Temple's bound for HeH₄⁵⁺ as an uneven chain

Nuclei 1–5, of charges 1, 1, 2, 1, 1, are fixed on the z axis at 0, 1.8, 3, 4.8 and 7.2. An electron in ℝ³, at distances r₁, …, r₅ from them, has H = −½Δ − 1/r₁ − 1/r₂ − 2/r₃ − 1/r₄ − 1/r₅ in atomic units. We enclose its ground energy E from a trial function's mean ⟨H⟩ and variance σ².

Bounds are rounded outwards (lower ones down, upper ones up), and gaps come from the printed numbers. Each basis's ⟨H⟩ and Eckart's numerator are rounded up, and ρ and Eckart's denominator down.

The point group is C∞v, and no two sites are equivalent. The distances, which the sums use unrounded, are
site | to 1 | to 2 | to 3 | to 4 | to 5 | others' charge/distance, summed | ⟨H⟩ in its 1s orbital
1 | 0 | 1.8 | 3 | 4.8 | 7.2 | 1.57 | −2.02
2 | 1.8 | 0 | 1.2 | 3 | 5.4 | 2.74 | −2.86
3 | 3 | 1.2 | 0 | 1.8 | 4.2 | 1.96 | −3.94
4 | 4.8 | 3 | 1.8 | 0 | 2.4 | 2.07 | −2.47
5 | 7.2 | 5.4 | 4.2 | 2.4 | 0 | 1.22 | −1.70

The ground state has no node, so the group leaves it unchanged, and all trial functions below are invariant too. If ρ is at most the next level of that symmetry, then ⟨(H−E)(H−ρ)⟩ ≥ 0, so E ≥ ⟨H⟩ − σ²/(ρ − ⟨H⟩) once ⟨H⟩ < ρ. Birman–Schwinger with N Sturmian shells on each of the 5 sites and a bounded tail certifies these floors under the first three such levels:
N | lowest | second | third | time
2 | −5.66 | −3.80 | −3.62 | 20 ms
4 | −4.44 | −2.87 | −2.56 | 20 ms
6 | −4.15 | −2.68 | −2.36 | 30 ms
8 | −4.06 | −2.63 | −2.30 | 50 ms
12 | −4.01 | −2.61 | −2.27 | 0.1 s
20 | −3.988 | −2.601 | −2.254 | 1.1 s
So take ρ = −2.61.

As a first trial function u, add up
2e^(−4r₂²);
4e^(−0.5r₃²) + 10e^(−4r₃²).
With T = −½Δ and V = T − H, normalized u has ⟨T⟩ = 1.70, ⟨V⟩ = 5.54, ‖Tu‖² = 10.43, 2⟨Tu,Vu⟩ = 33.15 and ⟨V²⟩ = 42.34. So ⟨H⟩ is in [−3.84, −3.83] and σ² = ‖Hu‖² − ⟨H⟩² ≈ 10.43 − 33.15 + 42.34 − 14.74, from unrounded integrals, is at most 4.89, which gives E ≥ −3.84 − 4.89/1.22 ≥ −7.85.

Now give each site Gaussians with exponents 0.1×2.5ʲ, j = 0–31 for s, 1–10 for p, 1–6 for d and 2–4 for f, and keep their combinations of that symmetry; the interval integrals take 8.5 s. Temple uses the Ritz vector, and Lehmann's bound is Temple's maximized over the basis, which grows in j or in angular momentum, whichever gives the smaller σ². The split is the percentage of σ² within 0.06 of a site, from 0.06 to 0.6, and beyond 0.6 (uncertified).
basis | size | ⟨H⟩ | σ² ≤ | split | Temple | Lehmann | its gap/(−E)
s, j≤3 | 20 | −3.806 | 4.23 | 40/53/7 | −7.35 | −5.80 | 50%
s, j≤6 | 35 | −3.970 | 2.93 | 87/13/<1 | −6.13 | −5.08 | 28%
s, j≤10 | 55 | −3.975 | 0.615 | 93/4/3 | −4.43 | −4.33 | 8.9%
s, j≤15 | 80 | −3.9757 | 0.102 | 59/24/17 | −4.051 | −4.044 | 1.7%
s, j≤20 | 105 | −3.9757 | 0.0494 | 15/50/35 | −4.012 | −4.005 | 0.74%
sp, j≤20 | 155 | −3.98104 | 0.0132 | 47/27/26 | −3.9907 | −3.9897 | 0.22%
spd, j≤20 | 185 | −3.98153 | 0.00624 | 97/2/1 | −3.9861 | −3.9860 | 0.11%
spd, j≤25 | 210 | −3.981533 | 0.000839 | 75/15/10 | −3.98215 | −3.98210 | 0.014%
spd, j≤31 | 240 | −3.981533 | 0.000267 | 22/48/30 | −3.98173 | −3.98169 | 0.0039%
spdf, j≤31 | 255 | −3.9815371 | 0.000129 | 38/28/34 | −3.981632 | −3.981610 | 0.0018%
In the last row Temple's bound is 0.000129/1.37 ≈ 9.4×10⁻⁵ under ⟨H⟩, and beats the Sturmian floor −3.988.

Raising the top exponent from 9.1×10⁶ to 8.9×10⁸ divides σ² by 7.4 and lifts Temple's bound by 0.0040, while the unrounded ⟨H⟩ moves by less than 10⁻⁹. A missing cusp costs variance in proportion to (charge × ψ)² at the site. The best ψ has |ψ| = 0.014 at {1}, |ψ| = 0.35 at {2}, |ψ| = 1.6 at {3}, |ψ| = 0.081 at {4} and |ψ| = 0.00066 at {5}, which, counting every site, predicts shares of <1%, 1%, 99%, <1% and <1%; within 0.06 of the sites, the row spd, j≤20 has <1%, 1%, 99%, <1% and <1%. In the row s, j≤6, Lehmann's vector cuts Temple's error, measured from −3.9815371, 2.0-fold although only 67% of it is the wanted state; 13% is the last row's second Ritz state, at −2.60.

Leaving out some of the 255 functions moves the two unrounded bounds as follows:
left out | ⟨H⟩ rises by | Lehmann falls by
j>10 | 2.2×10⁻⁵ | 0.28
exponents up to 0.25 | 0.00012 | 0.00027
p | 0.0011 | 0.0043
d | 0.00019 | 0.0020
f | 3.3×10⁻⁶ | 7.5×10⁻⁵
those on {1} | 1.5×10⁻⁵ | 4.4×10⁻⁵
those on {2} | 0.0050 | 0.0064
those on {3} | 0.24 | 0.68
those on {4} | 0.00053 | 0.00072
those on {5} | 3.9×10⁻⁷ | 1.5×10⁻⁶

With ρ = −3.8 from N = 2, Temple's last gap would be 0.00071 in place of 9.4×10⁻⁵. Lehmann's method with two levels under ρ = −2.26 gives E ≥ −3.981595. Its floor for the second level of this symmetry, with the second Ritz value, puts that level in [−2.598751, −2.598663], which is [1.38278, 1.38294] above E. By Eckart's inequality, at most (⟨H⟩ − E)/(ρ − E) ≤ 5.8×10⁻⁵/1.37 ≤ 4.3×10⁻⁵ of the last Ritz vector's squared norm lies outside the true state. Altogether −3.981595 ≤ E ≤ −3.9815371.